Two qubits with antisymmetric exchange, and two modes with bond and transverse coupling

With Pauli matrices X, Y, Z and untruncated oscillators a and b, in units of a's quantum,
H = 0.5(Z₁ + Z₂) − 0.25(X₁Z₂ − Z₁X₂) + a†a + 1.5b†b + 0.25(X₁Z₂ − Z₁X₂)(a + a†) + (0.4X₁ + 0.2X₂)(b + b†).
Bound the ground energy E from below, by sums of squares and by constraints on the ground state's moments.

Bounds are rounded outwards (lower ones down, upper ones up). Gaps and percentages come from the printed numbers.

H is real. A Ritz state with up to 6 quanta gives E ≤ −1.30712986, which is S ≈ 0.189 below the uncoupled level at −1.118. Dropping the squares A†A with A = 0.25(X₁Z₂ − Z₁X₂) + a and 1.5A†A with A = (4/15)X₁ + (2/15)X₂ + b leaves −31/120 + 0.5(Z₁ + Z₂) − (8/75)X₁X₂ − 0.25(X₁Z₂ − Z₁X₂) + 0.125Y₁Y₂, so E ≥ −1.4238, a gap of 0.62 S.

Any other squares A†A may be dropped too, if what remains acts on the qubits alone. Letting A combine a, a†, b, b† and qubit operators of the same symmetry gives −1.3133, closing 95% of that gap. Further terms in A, the best pair first, with the runners-up in brackets:
iY₁X₂a and iY₁X₂a†: −1.3101, 97% closed (in their place, the pair with iY₁X₂b would reach about −1.3101 and that with iX₁Y₂a −1.3113).
Z₁b and Z₁b†: −1.3089, 98% closed (in their place, the pair with Z₁Z₂b would reach about −1.3090 and that with X₁X₂b −1.3092).
iZ₁Y₂a and iZ₁Y₂a†: −1.30806, 99% closed (in their place, the pair with Y₁Y₂a would reach about −1.30806 and that with iX₁Y₂a −1.30816).
X₂a and X₂a†: −1.30755, 99.6% closed (in their place, the pair with iX₁Y₂a would reach about −1.30758 and that with Y₁Y₂a −1.30766).

Pruned and rounded, such a certificate is H = R + Σ Qᵢⱼvᵢ†vⱼ, with Q positive semidefinite and given by its lower triangle:
v = (X₁, X₂, iY₂, iY₁X₂, iY₁Z₂, iZ₁Y₂, a, b, b†, iY₁X₂a, iY₁X₂a†),
Q = [0.226; 0.169, 0.16; −0.236, −0.235, 0.361; −0.125, −0.14, 0.215, 0.142; 0.168, 0.167, −0.254, −0.151, 0.181; −0.172, −0.152, 0.235, 0.125, −0.164, 0.176; 0, 0, 0, 0, 0, 0, 0.001; 0.335, 0.135, −0.101, −0.057, 0.072, −0.068, 0, 1.469; 0.065, 0.065, −0.101, −0.057, 0.072, −0.068, 0, 0, 0.031; 0.191, 0.059, −0.088, 0.055, 0.062, −0.195, 0, 0.024, 0.048, 0.975; 0.059, 0.059, −0.088, −0.055, 0.062, −0.055, 0, 0.048, 0.024, 0, 0.024].
Expanding reproduces H's terms with oscillators, for example:
X₁b: 0.335 + 0.065 = 0.4
X₂b: 0.135 + 0.065 = 0.2
X₁Z₂a: 0.195 + 0.055 = 0.25
Z₁X₂a: −0.191 − 0.059 = −0.25
a†a: 0.001 + 0.975 + 0.024 = 1
b†b: 1.469 + 0.031 = 1.5
a: 0.055 − 0.055 = 0
iY₁a: 0.059 − 0.059 = 0
iY₂a: 0.062 − 0.062 = 0
iY₂b: 0.101 − 0.101 = 0
What remains is R = −1.301 + 0.03(Z₁ + Z₂) − 0.01(X₁X₂ − Y₁Y₂) + 0.032Z₁Z₂, whose lowest eigenvalue gives E ≥ −1.333. This short version closes 78% of the first gap.

Allowing every A that is linear in the oscillators is the same as minimizing ⟨H⟩ over moments of degree 2 with all ⟨A†A⟩ ≥ 0, and gives −1.3071366. An eigenstate also has ⟨[H, O]⟩ = 0.
A ground state has ⟨O†[H, O]⟩ ≥ 0 as well, since O cannot lower its energy. The cases that limit the fourth moments are
O = a²: ⟨0.5(X₁Z₂a†²a − Z₁X₂a†²a) + 2a†²a²⟩ ≤ 0.
O = ab: ⟨0.4X₁a†b†a + 0.2X₂a†b†a + 0.25(X₁Z₂a†b†b − Z₁X₂a†b†b) + 2.5a†b†ab⟩ ≤ 0.
O = b²: ⟨0.8X₁b†²b + 0.4X₂b†²b + 3b†²b²⟩ ≤ 0.

In the table O runs over the products whose commutator fits the degree, and ⟨Oᵢ†[H, Oⱼ]⟩ is a positive matrix.
constraints | moments | lower bound | gap/S | time
degree 2: squares | 125 | −1.3071366 | 3.6e-5 | 30 ms
and [H, O] | 125 | −1.3071349 | 2.7e-5 | 30 ms
and O†[H, O] | 125 | −1.3071349 | 2.7e-5 | 60 ms
degree 4: squares alone | 571 | −1.3071366 | 3.6e-5 | 0.8 s
and O†[H, O] for O = a², ab, b² | 571 | −1.30713006 | 1.1e-6 | 0.7 s
and [H, O] | 571 | −1.30712996 | 5.3e-7 | 1 s
and O†[H, O] | 571 | −1.30712988 | 1.1e-7 | 2 s
Squares of degree 4 alone gain nothing, as their quartic terms cannot cancel. The solver's residuals are bounded with the ground state's ‖aᵏψ‖ ≤ 0.5ᵏ and ‖bᵏψ‖ ≤ 0.4ᵏ, which follow from taking those powers for O. Maximizing ⟨H⟩ under the last row's constraints gives E ≤ −1.3071298 with no trial state.

With ⟨H⟩ held below the Ritz bound, the sixth row encloses these moments of the equal mixture of ground states:
moment | first row's optimum (uncertified) | proved
⟨Z₁⟩ | −0.750 | [−0.7499, −0.7498]
⟨Z₂⟩ | −0.800 | [−0.8002, −0.8001]
⟨X₁Z₂⟩ | 0.574 | [0.5742, 0.5743]
⟨Z₁X₂⟩ | −0.523 | [−0.5234, −0.5233]
⟨X₁b⟩ | −0.167 | [−0.1673, −0.1672]
⟨X₂b⟩ | −0.084 | [−0.0839, −0.0838]
⟨X₁Z₂a⟩ | −0.245 | [−0.2451, −0.2450]
⟨Z₁X₂a⟩ | 0.232 | [0.2319, 0.2320]
⟨a²⟩ | 0.119 | [0.1192, 0.1193]